Temple's bound with a proved gap for a 10-site piece of the triangular lattice in the Hubbard model

The sites, with one orbital each, lie on a triangular grid:

 1   2   3   4
   5       6   7   8
             9  10

The 15 nearest-neighbour bonds are 1–2–3–4, 6–7–8, 9–10, 1–5, 2–5, 3–6, 4–6, 4–7, 6–9, 7–9, 7–10 and 8–10. The Hamiltonian is H = −t Σ hᵢⱼ + U Σ nᵢ↑nᵢ↓, where hᵢⱼ = Σσ (c†ᵢσ cⱼσ + h.c.) hops along a bond. Here t = −1 and U = 0.5, so energies are in units of |t|.

With nine electrons and total spin 3/2, this finite lattice model has 19,800 multiplets, with energies E₀ ≤ E₁ ≤ …. We bound E₀ from both sides, using only products of the Hamiltonian with vectors.

Bounds are rounded outwards: lower ones (including Temple's ρ) down, and upper ones (the mean energies) up. Differences and percentages come from the printed numbers.

Temple's inequality says that a state with mean energy m and variance σ² gives E₀ ≥ m − σ²/(ρ − m), provided that m < ρ ≤ E₁. It follows from ⟨(H − E₀)(H − ρ)⟩ ≥ 0. A Ritz value for E₁ is an upper bound, so it can't serve as ρ. But the repulsion is positive, so no level Eⱼ falls as U grows, and at U = 0 all are known. The one-electron levels are −2.0227, −1.7987, −1.2983, −1 (twice), −0.2476, 0.2247, 1.5048, 2.2194 and 3.4184. Listing their occupations from the lowest up, the free quartets begin:

level | occupations | energy
E₀ | 222111 | −12.4870
E₁–E₂ | 221121, 221211 | −12.1887
E₃ | 2221101 | −12.0147
E₄–E₅ | 2211201, 2212101 | −11.7164
E₆–E₇ | 212211, 212121 | −11.6883
E₈–E₉ | 122121, 122211 | −11.4643
E₁₀ | 221112 | −11.4363
E₁₁ | 211221 | −11.3900
E₁₂–E₁₃ | 2221011, 2220111 | −11.2623
E₁₄–E₁₅ | 2122101, 2121201 | −11.2160
E₁₆ | 121221 | −11.1660
E₁₇–E₁₈ | 1221201, 1222101 | −10.9920

The free E₁ gives ρ = −12.189, but at U = 0.5 the best trial state has m = −11.612672, which is above it. So start from E₁₇ ≥ −10.993 and raise U in steps, with the start and the steps planned from the numerical low spectrum up to the final U. Eⱼ ≥ x means that at most j levels lie below x, so finding i of them in a window under x leaves at most j − i below the window, there and at all larger U. Residuals verify each value to 10⁻⁴ (0.8 s in all, without the planning).

U | known | eigenvalues found below that | conclusion
0.05 | E₁₇ ≥ −10.993 | −11.0772, −11.1297, −11.1317, −11.1624, −11.1716 | E₁₂ ≥ −11.172
0.1 | E₁₂ ≥ −11.172 | −11.2037, −11.2587, −11.2808, −11.2894 | E₈ ≥ −11.290
0.2 | E₈ ≥ −11.290 | −11.3053, −11.3231, −11.3530, −11.3614 | E₄ ≥ −11.362
0.35 | E₄ ≥ −11.362 | −11.4133 | E₃ ≥ −11.414
0.4 | E₃ ≥ −11.414 | −11.4768, −11.5085 | E₁ ≥ −11.509

So ρ = −11.509 is valid at U = 0.5, whereas such a chain from E₈ or E₁₂ is estimated to end near −11.68 or −11.59. The trial states are Lanczos vectors grown from the free ground quartet, which has Σ⟨nᵢ↑nᵢ↓⟩ = 2×0.055 + 0.315 + 0.209 + 0.143 + 0.213 + 0.401 + 0.073 + 0.151 + 0.196 = 1.811, and so m ≈ −12.4870 + 0.5×1.811. The tridiagonal matrix begins with −11.58, −5.73, −4.79, −4.14, −1.13 on its diagonal and 0.38, 2.48, 2.86, 3.84 beside it. Lehmann's bound is Temple's for the vector of the same Krylov space that makes it highest. Widths are shares of the 0.0311 that m gains in all.

Lanczos steps | m ≥ E₀ | σ² | ρ − m | Temple | width | Lehmann | width
0 | −11.5816 | 0.145 | 0.0726 | −13.58 | 6426% | −13.58 | 6426%
1 | −11.6062 | 0.0258 | 0.0972 | −11.88 | 880% | −11.84 | 752%
2 | −11.610 | 0.00632 | 0.101 | −11.673 | 203% | −11.659 | 158%
3 | −11.6118 | 0.00254 | 0.1028 | −11.637 | 81% | −11.628 | 52%
4 | −11.6121 | 0.00122 | 0.1031 | −11.624 | 38% | −11.6189 | 22%
6 | −11.61239 | 0.000419 | 0.10339 | −11.6165 | 13% | −11.6142 | 5.8%
8 | −11.61250 | 0.000276 | 0.10350 | −11.6152 | 8.7% | −11.61329 | 2.5%
10 | −11.61258 | 0.000172 | 0.10358 | −11.6143 | 5.5% | −11.61298 | 1.3%
12 | −11.61263 | 0.000112 | 0.10363 | −11.6138 | 3.8% | −11.61285 | 0.71%
15 | −11.612664 | 0.000030 | 0.103664 | −11.61296 | 0.95% | −11.612742 | 0.25%
20 | −11.612672 | 0.0000020 | 0.103672 | −11.612692 | 0.064% | −11.612680 | 0.026%

Taking E₀ ≈ −11.612672, after one step the upper bound is off by 0.0065 and Temple's by 0.27. The inequality allows the admixed states to sit at ρ, 0.104 above E₀, while their typical excitation energy σ²/(m − E₀) is 0.0258/0.0065 ≈ 4.0. The numerical E₁ ≈ −11.344 in place of ρ would narrow Temple's last bracket by a factor of 2.59. Temple's last bound is −11.612692, and Lehmann's best gives −11.612680 ≤ E₀ ≤ −11.612672. This quartet is nondegenerate, with the next at least 0.103672 higher.